Local energies of the spin-½ XXZ chain

Each site n ∈ ℤ has a spin Sₙ of length ½ (ħ = 1), and

H = Σₙ [−(SˣₙSˣₙ₊₁ + SʸₙSʸₙ₊₁) − 0.5 SᶻₙSᶻₙ₊₁].

Bound the ground-state energy per site, e, by Barta's inequality with Jastrow functions.

Bounds are rounded outwards (lower ones down, upper ones and ⟨H⟩ up), but a fraction's decimal after ≈ is rounded to the nearest. Gaps come from the printed bounds.

No off-diagonal element in the z basis is positive. The ground state is then nonnegative, so for any ψ > 0, e is an average of the local energy Hψ/ψ per site over configurations, and at least its minimum.

For ψ = 1 the local energy is −0.125 on the repeated pattern ↑, −0.375 on ↑↓, −7/24 on ↑↑↓ and −0.25 on ↑↑↑↓, and a search of all patterns finds nothing lower than −0.375.

For ψ = Πₙ u^(2 SᶻₙSᶻₙ₊₁), lowering Sᶻₙ and raising Sᶻₙ₊₁ multiplies ψ by u^(−2Sᶻₙ₋₁ + 2Sᶻₙ₊₂) (with the values before the move).

pattern | local energy | at u = 11/12
↑ | −0.125 | −0.1250
↑↓ | 0.125 − 0.5u² | −0.2951
↑↑↓ | −7/24 | −0.2917
↑↑↑↓ | −0.25 | −0.2500
↑↑↓↓ | −0.25u⁻² | −0.2975

Each piece of the local energy depends on at most four consecutive spins, so a configuration is a path through overlapping words, and the lowest is a cycle. The table shows a few, including the lowest from a search of them all, the pattern ↑↑↓↓, so e ≥ −36/121 ≈ −0.2975.

A matrix-product state of bond dimension 32 gives e ≤ −0.2745. Each row below optimizes one factor for every product of z components of its type and of even degree. The factors printed above were simplified, so a row of the same type can do better. A gap is the distance to −0.2745 as a fraction of |e| ≈ 0.2745.

products | factors | e ≥ | gap | some lowest patterns | ⟨H⟩ in ψ | time
pairs, distance ≤ 1 | 1 | −0.297 | 8.2% | ↑↓, ↑↑↓↓ | −0.258 | 0.01 s
pairs, distance ≤ 2 | 2 | −0.297 | 8.2% | ↑↓, ↑↑↓↓ | −0.258 | 0.01 s
pairs, distance ≤ 3 | 3 | −0.2842 | 3.5% | ↑↓, ↑↑↓↓, ↑↑↑↓↓↓ | −0.2674 | 0.01 s
pairs, distance ≤ 4 | 4 | −0.2842 | 3.5% | ↑↓, ↑↑↑↓↓↓, ↑↑↓↑↓↓ | −0.2670 | 0.02 s
pairs, distance ≤ 5 | 5 | −0.2804 | 2.1% | ↑↓, ↑↑↓↓, ↑↑↑↓↓↓ | −0.2705 | 0.05 s
pairs, distance ≤ 6 | 6 | −0.2804 | 2.1% | ↑↓, ↑↑↓↓, ↑↑↑↓↓↓ | not computed | 0.1 s
degree ≤ 4, distance ≤ 5 | 15 | −0.2799 | 2.0% | ↑↓, ↑↑↓↓, ↑↑↓↑↓↓ | −0.262 | 0.2 s
degree ≤ 4, distance ≤ 6 | 26 | −0.2799 | 2.0% | ↑↓, ↑↑↓↓, ↑↑↓↑↓↓ | not computed | 0.5 s

So local energies and that state give −0.2799 ≤ e ≤ −0.2745. The lower bound comes from the optimized factors of the row “degree ≤ 4, distance ≤ 5”, by a separate certificate that is not printed. For comparison, locally translation-invariant density matrices on seven spins give e ≥ −0.2799 (0.1 s).